Cutting a 14-site piece of the square lattice into fragments: lower bounds in the attractive Hubbard model

The sites, with one orbital each, lie on a square grid:

     1           2   3
 4   5   6   7   8   9  10
11  12              13  14

The 16 nearest-neighbour bonds are 2–3, 4–5–…–10, 11–12, 13–14, 1–5, 2–8, 3–9, 4–11, 5–12, 9–13 and 10–14. The Hamiltonian is H = −t Σ hᵢⱼ + U Σ nᵢ↑nᵢ↓, where hᵢⱼ = Σσ (c†ᵢσ cⱼσ + h.c.) hops along a bond. Here t = 1 and U = −2, so energies are in units of t.

We bound E₀, the lowest energy of this finite lattice model with 12 electrons, using interacting pieces of at most six sites.

Bounds are rounded outwards (lower ones down, upper ones up). Gaps and percentages come from the printed numbers.

From above, the best determinant found gives −22.691 and a matrix-product state of bond dimension 200 gives E₀ ≤ −23.307, with a hopping energy of −15.4. For a lower bound, put xᵢ = nᵢ − 1 and qᵢ = xᵢ²/2. Since Σxᵢ = −2, the on-site terms equal −2Σqᵢ + 2, and any multiple μ(Σxᵢ + 2) can be subtracted. If H is cut into pieces, E₀ is at least the sum of their lowest eigenvalues, each taken over all electron numbers N and spins S (Anderson's bound).

Start with the squares with linking pieces. A linking piece is a bond that those rings miss, with its neighbours if that makes at most six. Each term is shared equally among those of the six pieces that contain it. Here μ = 0, which leaves a constant of 2.

piece | how many | N, S | energy ≥
−h₁₅ − (1/2)(h₄₅ + h₅₆ + h₅,₁₂) − (1/3)h₆₇ − 2q₁ − (q₄ + q₁₂) − (2/3)(q₅ + q₆ + q₇) | 1 | tie, 4 to 8 electrons | −5.366
−(h₂₃ + h₃₉) − (1/2)(h₂₈ + h₈₉) − q₂ − 2q₃ − (2/3)(q₈ + q₉) | 1 | 4, 0 | −4.601
−(1/2)(h₂₈ + h₇₈ + h₈₉) − (1/3)h₆₇ − q₂ − (2/3)(q₆ + q₇ + q₈ + q₉) | 1 | 4, 0 or 6, 0 | −3.476
−(1/2)(h₄₅ + h₅,₁₂) − (h₄,₁₁ + h₁₁,₁₂) − (q₄ + q₁₂) − (2/3)q₅ − 2q₁₁ | 1 | 4, 0 | −4.722
−(1/2)(h₅₆ + h₇₈) − (1/3)h₆₇ − (2/3)(q₅ + q₆ + q₇ + q₈) | 1 | 4, 0 | −2.873
−(h₉,₁₀ + h₉,₁₃ + h₁₀,₁₄ + h₁₃,₁₄) − (2/3)q₉ − 2(q₁₀ + q₁₃ + q₁₄) | 1 | 4, 0 | −6.331

So E₀ ≥ 2 − 5.366 − 4.601 − 3.476 − 4.722 − 2.873 − 6.331 = −25.369. The pieces' ground states disagree: ⟨h₅₆⟩ is 0.62 in {1, 4, 5, 6, 7, 12} but 1.82 in {5, 6, 7, 8} (the symmetry-averaged trial state has 0.90), and ⟨q₅⟩ is 0.294 in {1, 4, 5, 6, 7, 12} but 0.433 in {4, 5, 11, 12} (the trial state has 0.308). Moving a little of a term to the piece where it contributes the higher energy raises the sum.

The next table tunes the shares, then adds a free-electron piece that spans the whole graph (its minimum is −Σ|one-electron levels|), and then lets overlapping pieces trade terms Sᵢ·Sⱼ, xᵢxⱼ and longer hops that cancel in the sum. Each entry has its own tuned μ. A piece that lies inside a larger one is dropped.

pieces | how many | sites in each | equal | tuned | free piece | trades | gap/hopping energy | seconds
bonds | 16 | 2 | −35.52 | −35.18 | −26.90 | −26.90 | 23% | 0.9
stars (a site and its neighbours) | 13 | 3–5 | −27.87 | −26.21 | −25.30 | −25.14 | 12% | 2.4
connected triples | 25 | 3 | −29.96 | −28.65 | −25.76 | −25.63 | 15% | 3.2
squares with linking pieces | 6 | 4–6 | −25.36 | −24.29 | −24.25 | −24.02 | 4.6% | 5.0
connected sets of four | 34 | 4 | −29.48 | −24.54 | −24.45 | −24.26 | 6.2% | 10

For the squares with linking pieces, the three steps remove 52%, 2% and 11% of the equal shares' gap.

Here is a whole certificate on the squares with linking pieces, with the shares from the column “free piece” rounded. Here μ = −0.05, which leaves a constant of 2.1. One piece is left with no terms. A piece's slack is its mean in the trial state less its bound.

piece | copies | N, S | energy ≥ | slack
−0.95h₁₅ − 0.4(h₄₅ + h₅,₁₂) − 0.9h₅₆ − 0.25h₆₇ − 2q₁ − 2.2q₅ − 1.55q₆ − 0.1q₇ + 0.05(x₁ + x₅) | 1 | tie, 4 to 6 electrons | −5.077 | 0.168
−0.85h₂₃ − 0.55h₂₈ − 0.75h₃₉ − 0.5h₈₉ − 1.85q₂ − 2q₃ + 0.35q₈ − 1.2q₉ + 0.05(x₂ + x₃) | 1 | 4, 0 | −4.309 | 0.212
−0.25h₂₈ − 0.55h₆₇ − 0.8h₇₈ − 0.2h₈₉ − 0.15q₂ − 0.45q₆ − 1.9q₇ − 2.35q₈ − 0.05q₉ + 0.05(x₆ + x₇ + x₈) | 1 | 6, 0 | −3.851 | 0.233
−0.55(h₄₅ + h₅,₁₂) − (h₄,₁₁ + h₁₁,₁₂) − 2(q₄ + q₁₁ + q₁₂) + 0.2q₅ + 0.05(x₄ + x₁₁ + x₁₂) | 1 | 4, 0 | −5.197 | 0.032
−0.75(h₉,₁₀ + h₉,₁₃) − 0.9(h₁₀,₁₄ + h₁₃,₁₄) − 0.75q₉ − 2(q₁₀ + q₁₃ + q₁₄) + 0.05(x₉ + x₁₀ + x₁₃ + x₁₄) | 1 | 4, 0 | −5.694 | 0.143
−0.05(h₁₅ + h₄₅ + h₅,₁₂) − 0.15h₂₃ − 0.2(h₂₈ + h₆₇ + h₇₈) − 0.25(h₃₉ + h₉,₁₀ + h₉,₁₃) − 0.1(h₅₆ + h₁₀,₁₄ + h₁₃,₁₄) − 0.3h₈₉ | 1 | free | −2.268 | 0.200

So E₀ ≥ 2.1 − 5.077 − 4.309 − 3.851 − 5.197 − 5.694 − 2.268 = −24.296. The slacks add up to 0.988, which is this certificate's gap up to rounding, and 24% of that lies in the piece on {2, 6, 7, 8, 9}. The best entry in the table of all the cuts gives −24.02 ≤ E₀ ≤ −23.307.